Limits on short-range order in an alloy on the checkerboard lattice

The infinite checkerboard lattice consists of the integer points (x, y) with x + y odd, with metric R² = x² + y². Only symmetries that also keep the grid of points with x and y both even count. A fraction θ of the sites hold solute atoms (n = 1), and the rest host atoms (n = 0). Each symmetry class of pairs has a mean P = ⟨nᵢnⱼ⟩ and a Warren–Cowley parameter α = (P − θ²)/(θ − θ²).

class | R² | example | pairs per site
1 | 2 | (1,0) to (0,1) | 2
2 | 4 | (−1,0) to (1,0) | 1
3 | 8 | (−1,0) to (1,2) | 2
5′ | 16 | (0,1) to (4,1) | 1

Bound α₅′ from both sides, over all arrangements with (θ, α₁, α₂, α₃) = (1/2, −0.2, −0.5, 0.4), (1/2, −0.25, −0.4, −0.5), (2/5, −0.1, −0.15, 0.1), (1/5, 0.8, 0.7, 0.6), (1/2, −0.75, 0.6, 0.5), (1/3, −0.3, −0.05, −0.4), (1/3, −0.5, 0.6, 0.4) or (1/4, −0.3, 0.8, −0.2).

An inequality that holds in every state of a small cluster can be averaged over all the cluster's symmetry images. That makes it a linear constraint on the moments (θ, P₁, P₂, P₃, P₅′) in any configuration, periodic or not. Below, a, b, c, … are the values on a cluster's sites, in order, and brackets give the classes of their pairs. Coexisting domains of periodic structures attain any weighted mean of their moments.

For (1/2, −0.2, −0.5, 0.4), P = (1 + α)/4.
Trivially P₁ ≥ 0, so α₁ ≥ −1. Let I be solute atoms only where x ≡ 1 mod 2 (2-site cell), with moments (1/2, 0, 1/2, 1/2, 1/2). Pure I attains it.
On the pair a (1,0), b (0,1) [in class 1], L₁ = ⟨b(1−a)⟩ = θ − P₁ ≥ 0.
P₁ = θ − L₁ ≤ 1/2, so α₁ ≤ 1. Let II be the pure host, with moments (0, 0, 0, 0, 0). Let III be the pure solute, with moments (1, 1, 1, 1, 1). The mixture (1/2) II + (1/2) III attains it.

Now fix α₁ = −0.2, so that P₁ = 1/5.
On the right triangle a (−1,0), b (1,0), c (0,1) [ac, bc in class 1; ab in 2], the integer N = a+b+c has ⟨N⟩ = 3θ and ⟨N²⟩ = 3θ + 4P₁ + 2P₂, so (N−1)(N−2) ≥ 0 gives L₂ = 1 − 3θ + 2P₁ + P₂ ≥ 0.
P₂ = 3θ + L₂ − 1 − 2P₁ ≥ 1/10, so α₂ ≥ −3/5. Let IV be solute atoms only where x + y ≡ 1 mod 4 (4-site √2×√2 cell), with moments (1/2, 1/4, 0, 1/2, 1/2). The mixture (1/5) I + (4/5) IV attains it.
On (−1,0), (1,0) [in class 2], L₃ = ⟨b(1−a)⟩ = θ − P₂ ≥ 0.
P₂ = θ − L₃ ≤ 1/2, so α₂ ≤ 1. The mixture (1/5) II + (3/5) I + (1/5) III attains it.

Now fix α₂ = −0.5, so that P₁ = 1/5 and P₂ = 1/8.
On (0,−1), (1,0), (2,1) [ab, bc in 1; ac in 3], (a+b+c−1)(a+b+c−2) ≥ 0 gives L₄ = 1 − 3θ + 2P₁ + P₃ ≥ 0.
P₃ = 3θ + L₄ − 1 − 2P₁ ≥ 1/10, so α₃ ≥ −3/5. Let V be solute atoms only at (1,0), (0,1), (2,1), (1,2), with periods (4,0), (0,4) (8-site 2×2 cell), with moments (1/2, 1/4, 0, 0, 1/2). Let VI be solute atoms only at (1,0), (3,0), (0,1), (0,3), with periods (4,0), (0,4) (8-site 2×2 cell), with moments (1/2, 1/4, 1/2, 0, 1/2). The mixture (1/5) I + (3/4) V + (1/20) VI attains it.
On (−1,0), (1,2) [in class 3], L₅ = ⟨a(1−b)⟩ = θ − P₃ ≥ 0.
P₃ = θ − L₅ ≤ 1/2, so α₃ ≤ 1. The mixture (1/80) II + (9/40) I + (3/4) IV + (1/80) III attains it.

Now fix α₃ = 0.4, so that P₁ = 1/5, P₂ = 1/8 and P₃ = 7/20.
On (0,−1), (−2,1), (2,1) [ab, ac in 3; bc in 5′], (b+c−a)(b+c−a−1) ≥ 0 gives L₆ = θ − 2P₃ + P₅′ ≥ 0.
P₅′ = 2P₃ + L₆ − θ ≥ 1/5, so α₅′ ≥ −1/5. Let VII be solute atoms only at (−1,−2), (3,−2), (−2,−1), (4,−1), (1,0), (5,0), (0,1), (2,1), (1,2), (5,2), (−2,3), (4,3), (−1,4), (3,4), (0,5), (2,5), with periods (8,0), (0,8) (32-site 4×4 cell), with moments (1/2, 1/4, 0, 1/4, 0). The mixture (1/80) II + (9/40) I + (3/5) VII + (3/20) IV + (1/80) III attains it.
On (0,1), (4,1) [in class 5′], L₇ = ⟨b(1−a)⟩ = θ − P₅′ ≥ 0.
P₅′ = θ − L₇ ≤ 1/2, so α₅′ ≤ 1. The mixture (1/80) II + (9/40) I + (3/10) V + (9/20) IV + (1/80) III attains it. These bounds on α₅′ span 60% of a lone pair's range, −1 to 1.

For (1/2, −0.25, −0.4, −0.5), P = (1 + α)/4, so P₁ = 3/16, P₂ = 3/20 and P₃ = 1/8.
On the sites of L₆, (a+b+c−1)(a+b+c−2) ≥ 0 gives L₈ = 1 − 3θ + 2P₃ + P₅′ ≥ 0.
P₅′ = 3θ + L₈ − 1 − 2P₃ ≥ 1/4, so α₅′ ≥ 0. Let VIII be solute atoms only where 3x + y ≡ 1, 3 mod 8 (8-site cell), with moments (1/2, 1/8, 1/4, 1/4, 0). The mixture (1/2) VIII + (9/20) V + (1/20) VI attains it.
P₅′ = θ − L₇ ≤ 1/2, so α₅′ ≤ 1. The mixture (1/4) I + (7/10) V + (1/20) VI attains it. These bounds on α₅′ span 50% of a lone pair's range, −1 to 1.

For (2/5, −0.1, −0.15, 0.1), P = (4 + 6α)/25, so P₁ = 17/125, P₂ = 31/250 and P₃ = 23/125.
Trivially P₅′ ≥ 0, so α₅′ ≥ −2/3. Let IX be solute atoms only where 5x + y ≡ 1, 3 mod 12 (12-site cell), with moments (1/3, 0, 1/6, 1/6, 0). Let X be solute atoms only at (0,−3), (4,−1), (−3,0), (1,0), (5,0), (−2,1), (0,1), (−3,2), (1,2), (5,2), (4,3), (0,5), with periods (6,6), (6,−6) (36-site 3√2×3√2 cell), with moments (1/3, 1/9, 0, 0, 0). Let XI be solute atoms only at (−1,−2), (1,−2), (3,−2), (5,−2), (−2,−1), (0,−1), (−1,0), (1,0), (3,0), (5,0), (−2,1), (0,1), (−2,3), (0,3), (−2,5), (0,5), with periods (8,0), (0,8) (32-site 4×4 cell), with moments (1/2, 1/4, 1/2, 1/4, 0). The mixture (19/375) II + (44/125) IX + (12/125) X + (139/375) VII + (49/375) XI attains it.
P₅′ = θ − L₇ ≤ 2/5, so α₅′ ≤ 1. Let XII be solute atoms only where x ≡ 1 mod 4 (4-site cell), with moments (1/4, 0, 0, 0, 1/4). The mixture (24/125) II + (2/125) XII + (31/125) I + (53/125) V + (3/25) IV attains it. These bounds on α₅′ span 100% of a lone pair's range, −2/3 to 1.

For (1/5, 0.8, 0.7, 0.6), P = (1 + 4α)/25, so P₁ = 21/125, P₂ = 19/125 and P₃ = 17/125.
On a (4,1), b (3,0), c (1,0), d (0,1) [ab, cd in 1; bc in 2; da in 5′], one of a = b, b = c, c = d, d ≠ a must fail. Their failure rates obey 2(2θ − 2P₁) + (2θ − 2P₂) + (1 − 2θ + 2P₅′) ≥ 1, or L₉ = 2θ − 2P₁ − P₂ + P₅′ ≥ 0.
P₅′ = 2P₁ + P₂ + L₉ − 2θ ≥ 11/125, so α₅′ ≥ 3/10. Let XIII be solute atoms only where 4x − y ≡ 0, 1, 3, 5, 6, 8, 9, 11, 13, 14, 16, 28 mod 30 (30-site cell), with moments (2/5, 4/15, 4/15, 2/15, 0). Let XIV be solute atoms only where x − y ≡ 1, 3 mod 8 (8-site cell), with moments (1/2, 3/8, 1/4, 1/4, 0). The mixture (83/125) II + (3/25) XIII + (16/125) XIV + (11/125) III attains it.
P₅′ = θ − L₇ ≤ 1/5, so α₅′ ≤ 1. The mixture (92/125) II + (12/125) V + (4/125) VI + (17/125) III attains it. These bounds on α₅′ span 56% of a lone pair's range, −1/4 to 1. They rule out α₅′ = 0.

For (1/2, −0.75, 0.6, 0.5), P = (1 + α)/4, so P₁ = 1/16, P₂ = 2/5 and P₃ = 3/8.
On a (3,0), b (1,0), c (0,1), d (4,1) [bc, da in 1; ab in 2; cd in 5′], one of a = b, b ≠ c, c ≠ d, d ≠ a must fail. Their failure rates obey (2θ − 2P₂) + 2(1 − 2θ + 2P₁) + (1 − 2θ + 2P₅′) ≥ 1, or L₁₀ = 1 − 2θ + 2P₁ − P₂ + P₅′ ≥ 0.
P₅′ = 2θ + P₂ + L₁₀ − 1 − 2P₁ ≥ 11/40, so α₅′ ≥ 1/10. Let XV be solute atoms only where 4x − y ≡ 0, 1, 2, 3, 5, 7, 9, 11, 13, 14, 15, 16, 22, 23, 24 mod 30 (30-site cell), with moments (1/2, 2/15, 11/30, 7/30, 1/10). The mixture (41/80) I + (3/10) VIII + (3/16) XV attains it.
P₅′ = θ − L₇ ≤ 1/2, so α₅′ ≤ 1. The mixture (3/4) I + (1/5) V + (1/20) VI attains it. These bounds on α₅′ span 45% of a lone pair's range, −1 to 1. They rule out α₅′ = 0.

For (1/3, −0.3, −0.05, −0.4), P = (1 + 2α)/9, so P₁ = 2/45, P₂ = 1/10 and P₃ = 1/45.
On a (0,−1), b (1,0), c (−2,1), d (2,1), e (3,2), f (1,4), add these lines, whose means follow the arrows:
  −(a + b + d + e) → −4θ
  ab + bd + de → 3P₁
  ac + ad + be + ef → 4P₃
  bf + cd → 2P₅′
  ae − cf → 0, in a further class 6, with R² = 18
Over 2⁶ states the least sum is −1, so L₁₁ = 1 − 4θ + 3P₁ + 4P₃ + 2P₅′ ≥ 0.
P₅′ = (4θ + L₁₁ − 1 − 3P₁ − 4P₃)/2 ≥ 1/18, so α₅′ ≥ −1/4. Let XVI be solute atoms only at (0,−1), (3,0), (0,1), (3,2), (0,3), (0,5), with periods (6,−2), (2,6) (20-site √10×√10 cell), with moments (3/10, 0, 3/20, 1/20, 0). Let XVII be solute atoms only where y ≡ 0 mod 3 (6-site cell), with moments (1/3, 0, 1/6, 0, 1/6). Let XVIII be solute atoms only at (1,−2), (4,−1), (0,1), (2,1), (−1,2), (3,2), (5,2), (0,5), with periods (2,6), (8,0) (24-site cell), with moments (1/3, 1/24, 1/12, 1/16, 0). Let XIX be solute atoms only at (1,−2), (−3,0), (1,0), (−2,1), (0,1), (5,2), (0,3), (2,3), with periods (6,−2), (2,6) (20-site √10×√10 cell), with moments (2/5, 1/10, 1/10, 1/10, 0). The mixture (8/63) XVI + (13/35) XVII + (16/105) XVIII + (2/7) X + (4/63) XIX only reaches −31/140.
On a (−2,−1), b (2,−1), c (−1,0), d (0,1), e (1,2), add:
  b − (c + d + e) → −2θ
  2ac + cd + de → 4P₁
  ad + ce → 2P₃
  −2ab → −2P₅′
  be − bc → 0, in a further class 4, with R² = 10
Over 2⁵ states the least sum is −1, so L₁₂ = 1 − 2θ + 4P₁ + 2P₃ − 2P₅′ ≥ 0.
P₅′ = (1 − 2θ + 4P₁ + 2P₃ − L₁₂)/2 ≤ 5/18, so α₅′ ≤ 3/4. Let XX be solute atoms only where y ≡ 0 mod 4 (4-site cell), with moments (1/4, 0, 1/4, 0, 1/4). The mixture (16/45) XII + (4/45) XX + (1/3) XVII + (2/45) I + (8/45) V attains it. These bounds on α₅′ span 67% of a lone pair's range, −1/2 to 1.

For (1/3, −0.5, 0.6, 0.4), P = (1 + 2α)/9, so P₁ = 0, P₂ = 11/45 and P₃ = 1/5.
On a (1,−2), b (0,−1), c (2,−1), d (−1,0), e (1,0), f (−2,1), g (0,1), k (2,1), l (−1,2), m (1,2), add:
  2(b + d) − (a + f + k + m) → 0
  ac + bd + ce + ek + fl + gl + gm + km → 8P₁
  −(bg + de) → −2P₂
  −(ad + bf + bk + dm) → −4P₃
  2(am + fk) → 4P₅′
  ak + cm + fm + kl − (bl + bm + cd + dk) → 0, in class 4
  af − cl → 0, in class 6
Over 2¹⁰ states the least sum is −1, so L₁₃ = 1 + 8P₁ − 2P₂ − 4P₃ + 4P₅′ ≥ 0.
P₅′ = (2P₂ + 4P₃ + L₁₃ − 1 − 8P₁)/4 ≥ 13/180, so α₅′ ≥ −7/40. Let XXI be solute atoms only where y ≡ 0, 2 mod 8 (8-site cell), with moments (1/4, 0, 1/4, 1/8, 0). Let XXII be solute atoms only at (−1,−2), (1,−2), (3,−2), (5,−2), (−2,1), (0,1), (−1,4), (1,4), (3,4), (5,4), with periods (8,0), (0,8) (32-site 4×4 cell), with moments (5/16, 0, 1/4, 1/8, 0). The mixture (4/15) XXI + (4/45) XXII + (1/2) IX + (13/90) I attains it.
P₅′ = θ − L₇ ≤ 1/3, so α₅′ ≤ 1. The mixture (1/15) II + (16/45) XII + (8/45) XX + (2/5) I attains it. These bounds on α₅′ span 78% of a lone pair's range, −1/2 to 1.

For (1/4, −0.3, 0.8, −0.2), P = (1 + 3α)/16, so P₁ = 1/160, P₂ = 17/80 and P₃ = 1/40.
On the sites of L₁₃, add:
  c + l − (a + f) → 0
  2km + ab + ac + df + eg + ek + fl + gm → 9P₁
  −(bg + de) − 2(ck + lm) → −6P₂
  ad + bf + cg + el → 4P₃
  am + fk → 2P₅′
  af − cl → 0, in class 6
Over 2¹⁰ states the least sum is −1, so L₁₄ = 1 + 9P₁ − 6P₂ + 4P₃ + 2P₅′ ≥ 0.
P₅′ = (6P₂ + L₁₄ − 1 − 9P₁ − 4P₃)/2 ≥ 19/320, so α₅′ ≥ −1/60. Let XXIII be solute atoms only where y ≡ 0 mod 6 (6-site cell), with moments (1/6, 0, 1/6, 0, 0). Let XXIV be solute atoms only where 3x + 2y ≡ 0, 3, 6, 9, 15, 21 mod 24 (24-site cell), with moments (1/4, 0, 1/6, 0, 0). Let XXV be solute atoms only at (0,−1), (−1,0), (1,0), (3,0), (0,1), (0,3), with periods (6,0), (0,6) (18-site 3×3 cell), with moments (1/3, 1/9, 1/3, 0, 0). The mixture (9/160) XXIII + (9/20) XXIV + (19/80) XX + (1/5) XXI + (9/160) XXV attains it.
P₅′ = θ − L₇ ≤ 1/4, so α₅′ ≤ 1. The mixture (3/40) II + (1/10) XII + (3/4) XX + (1/20) I + (1/40) V attains it. These bounds on α₅′ span 76% of a lone pair's range, −1/3 to 1.

The searches whose results were kept took 2 s.